H₂⁺ at a bond length of 4 in a spheroidal cavity, lowest πu state: finding a lower bound with a short, complete proof

An electron moves around two fixed nuclei on the z axis: A, of charge 1, at z = −2, and B, of charge 1, at z = 2. Its distances are a from A and b from B. A hard wall confines it to a + b ≤ 12. E is the lowest level with angular momentum 1 about the z axis. In atomic units, without the constant Coulomb energy between A and B,
  H = −∇²/2 + V, with V = −1/a − 1/b.
A large variational calculation gives a computed E, which guides the searches but is not used in the proofs. The task is to prove a lower bound without a basis set, and to find an upper bound.

Use the prolate spheroidal coordinates λ = (a + b)/4 and μ = (a − b)/4, and let p = λ² − μ², so that 1 ≤ λ ≤ 3, −1 ≤ μ ≤ 1 and V = −λ/p. The lowest state is unique and has no nodes beyond those that its symmetry forces, so it is χ times a function of λ and μ that is even in μ, where χ = x + iy. As ∇²χ = 0, ∇²(χf) = χΔf, where Δf = ∇²f + 2∇χ·∇f/χ. Then
  |∇λ|² = (λ² − 1)/(4p), |∇μ|² = (1 − μ²)/(4p), ∇λ·∇μ = 0, Δλ = λ/p, Δμ = −μ/p.

The local energy of φ = χ exp(−S) is
  W = Hφ/φ = V + ΔS/2 − |∇S|²/2.
For any state ψ of this form, integration by parts gives ⟨ψ|H − W|ψ⟩ = ∫|∇ψ − ψ∇φ/φ|²/2 ≥ 0, so E ≥ inf W (Barta's inequality). Here S must be finite inside the region. It may have cusps, but no kink across a surface, which would add a delta function to W. To be checked by hand, the proof must be short, so allow at most 25 terms in the numerator of W minus a constant, as one fraction in λ and μ. Limits are for ε → 0⁺. Proved bounds are rounded outwards.

A beam search adds simple terms to S one at a time, within that limit, with constants sized from the variational calculation. At each step it keeps up to three forms of S, judged by their gap to the computed E and the length of the numerator, and in all it tries about 100. The steps below retrace the start of the winning form, and show in hindsight that all but the last fall short of the final bound. Each new term is compared with others that are picked afterwards, from those that do clearly worse, or from the best few of those that are too long for the search.

Start with S = αλ + β ln(3 − λ), for which
  W = (α − 2)λ/(2p) − βλ/(2p(3 − λ)) − β(λ² − 1)/(8p(3 − λ)²) − (α − β/(3 − λ))²(λ² − 1)/(8p).
A search over simple configurations finds a few that bound inf W from above.
  At λ = 1, μ = 1 − ε (at B), εW tends to C₁ = α/4 − β/8 − 1/2, which must not be negative.
  At λ = 2.5, μ = 1 (on the axis, 3.0 from B), W is W₁ = −α²/8 + αβ/2 − β²/2 + 5α/21 − 41β/42 − 10/21.
So inf W ≤ W₁ + 4C₁/3 = −α²/8 + αβ/2 − β²/2 + 4α/7 − 8β/7 − 8/7 = −24/49 − (7α − 14β − 16)²/392. Whatever the coefficients, that is at most −0.48.

Some candidates for a term γf, with all the coefficients optimized (computed):
  f | terms in the numerator | best γ | inf W
  1/(3 + μ) + 1/(3 − μ) | 28 | −3.5 | −0.314
  μ² | 11 | −0.26 | −0.311
  λμ² | 15 | −0.41 | −0.357
  1/λ² | 14 | −0.084 | −0.486
  μ²/(0.5 + μ²) | 28 | −0.55 | −0.400
The winning form has f = μ², for which Δf = (1 − 5μ²)/(2p), so that S = αλ + β ln(3 − λ) + γμ² and
  W = γ(1 − μ²)/(4p) + (α − 2)λ/(2p) − γμ²/p − γ²μ²(1 − μ²)/(2p) − βλ/(2p(3 − λ)) − β(λ² − 1)/(8p(3 − λ)²) − (α − β/(3 − λ))²(λ² − 1)/(8p).
A search over simple configurations finds a few that bound inf W from above.
  At λ = 1, μ = 1 − ε (at B), εW tends to C₁ = α/4 − β/8 − γ/2 − 1/2, which must not be negative.
  At λ = 1.5, μ = 0.5 (2.0 from B), W is W₁ = −5α²/64 + 5αβ/48 − 5β²/144 − 3γ²/64 + 3α/8 − 41β/144 − γ/32 − 3/4.
  At λ = 2.5, μ = 0 (in the midplane), W is W₂ = −21α²/200 + 21αβ/50 − 21β²/50 + α/5 − 41β/50 + γ/25 − 2/5.
So inf W ≤ 23W₁/30 + 7W₂/30 + C₁/118 = −4051α²/48000 + 6403αβ/36000 − 13459β²/108000 − 23γ²/640 + 23809α/70800 − 2616851β/6372000 − 8903γ/472000 − 23809/35400, which is concave. Whatever the coefficients, that is at most −0.3094.

Some candidates for a term δf, with all the coefficients optimized (computed):
  f | terms in the numerator | best δ | inf W
  ln(3 − μ²) | 21 | −0.11 | −0.3107
  ln(4 − λ) | 17 | 0.55 | −0.3073
  μ⁴/λ² | 27 | 0.0092 | −0.3109
  ln(3 + λ) | 13 | 1.2 | −0.3098
  ln(0.5 + μ²) | 21 | −0.0092 | −0.3107
The winning form has f = ln(4 − λ), for which Δf = ((1 − λ²)/(4 − λ)² − 4λ/(4 − λ))/(4p), so that S = αλ + β ln(3 − λ) + γμ² + δ ln(4 − λ).
The winning form has one more term, 1/λ, which raises inf W to about −0.3065 (computed). But no short proof is found beyond this step, so stop here.
This step's optimum has α ≈ 1.23, β ≈ −1.00, γ ≈ −0.260 and δ ≈ 0.546. To leave room to round the coefficients, aim for E ≥ −0.3076. No short proof of that is found, so settle for E ≥ −0.308.

Round the coefficients to fractions one at a time, optimizing the rest again. Repeat with larger denominators, and keep the shortest proof found. With S = 1.24λ − ln(3 − λ) − 0.26μ² + 0.56 ln(4 − λ),
  p(V + 0.308) = 0.308λ² − λ − 0.308μ²
  pΔS/2 = 0.62λ + 0.5λ/(3 − λ) + 0.125(λ² − 1)/(3 − λ)² − 0.28λ/(4 − λ) − 0.07(λ² − 1)/(4 − λ)² + 0.325μ² − 0.065
  p|∇S|²/2 = 0.125(1.24 + 1/(3 − λ) − 0.56/(4 − λ))²(λ² − 1) + 0.0338μ²(1 − μ²)
The variables separate, as p(W + 0.308) = F + G with
  F = −0.38λ + 0.308λ² + 0.5λ/(3 − λ) + 0.125(λ² − 1)/(3 − λ)² − 0.28λ/(4 − λ) − 0.07(λ² − 1)/(4 − λ)² − 0.125(1.24 + 1/(3 − λ) − 0.56/(4 − λ))²(λ² − 1)
  G = −0.065 − 0.0168μ² + 0.0338μ⁴
Numerically, F is lowest near λ = 1.53, at 0.06801, and G near μ = 0.50, at −0.06709. As p > 0, it is enough to prove F ≥ 0.0675 and G ≥ −0.0675.
Clearing the denominators of F,
  N = 10000(3 − λ)(4 − λ)²(F − 0.0675) = 86300 − 198220λ + 175821λ² − 74827λ³ + 15174λ⁴ − 1158λ⁵
Put λ = 3 − 2v, with 0 ≤ v ≤ 1. Then
  N = 1400 − 12358v + 36456v² − 24328v³ − 35136v⁴ + 37056v⁵
    Its terms come closest to cancelling near v = 0.74, so try simple squares, including some that are small there, and choose among them by linear programming:
    = 69(9 − 42v + 40v²)²/4 + 40v(4 − 20v + 21v²)² + 2425v³(3 − 4v)²/2 + 2(1 + 18v)(1 − v³) + 3/4 + 7v + 7v² + 3v³/2 + 16v⁵
Clearing the denominators of G,
  M = 10000(0.0675 + G) = 25 − 168μ² + 338μ⁴
Using the symmetry, take 0 ≤ μ ≤ 1. Then rounding each coefficient down gives M ≥ 5R, where
  R = 5 − 34μ² + 66μ⁴
    Its terms come closest to cancelling near μ² = 0.28, so try simple squares, including some that are small there, and choose among them by linear programming:
    = 5(2 − 7μ²)²/4 + μ² + 19μ⁴/4
In the final forms, every term is a product of squares and of factors that are nonnegative in the allowed ranges, so W ≥ −0.308 everywhere, and E ≥ −0.308.

For an upper bound, try ψ = χP, with P equal to (3 − λ) times a polynomial. With the parameters optimized (computed), a constant polynomial gives −0.21980. Add up to three more terms, one at a time, for as long as each closes at least 5% of the gap to the computed E and leaves the working short.
For the first of them, seven candidates are tried. The best, and a few of those that do clearly worse, would give:
  λ²μ²: −0.22692
  λ³: −0.27560
  λ: −0.29342
  μ⁴: −0.22020
Keep λ.
The other six are tried for the next term, and are listed in the same way:
  λ²μ²: −0.29401
  λ³: −0.30253
  μ⁴: −0.29417
  λ²: −0.30310
Keep λ².
The other five are tried for the next term, and are listed in the same way:
  λμ²: −0.30374
  μ²: −0.30415
  λ³: −0.30365
  μ⁴: −0.30392
Keep μ².

Take S = 0 and P = (3 − λ)(59 − 36λ + 6λ² + 3μ²). By the variational principle E ≤ ⟨WP² + |∇P|²/2⟩/⟨P²⟩, where ⟨X⟩ is the mean of X with weight |χ|². Here
  W = V + ΔS/2 − |∇S|²/2 = −λ/p
  P² = 31329 − 59118λ + 47005λ² + 3186μ² − 20160λ³ − 4068λμ² + 4920λ⁴ + 1974λ²μ² + 81μ⁴ − 648λ⁵ − 432λ³μ² − 54λμ⁴ + 36λ⁶ + 36λ⁴μ² + 9λ²μ⁴
  |∇P|²/2 = (−0.5(27889 + 678μ² + 333μ⁴) + 108λ(167 + 2μ² + μ⁴) + 0.5λ²(10213 + 930μ² − 27μ⁴) − 108λ³(149 + 3μ²) + 18λ⁴(482 + 3μ²) − 1944λ⁵ + 162λ⁶)/(4p)
The volume element times |χ|² is proportional to (1 − μ²)(λ² − 1)(λ² − μ²), with μ from 0 to 1 and λ from 1 to 3. Every integrand is then a polynomial.
With the exact means, ⟨P²⟩ ≈ 55.5831 and ⟨WP² + |∇P|²/2⟩ = −355/21, which proves E ≤ −0.30413.

Together, −0.308 ≤ E ≤ −0.30413, a window of 0.00387.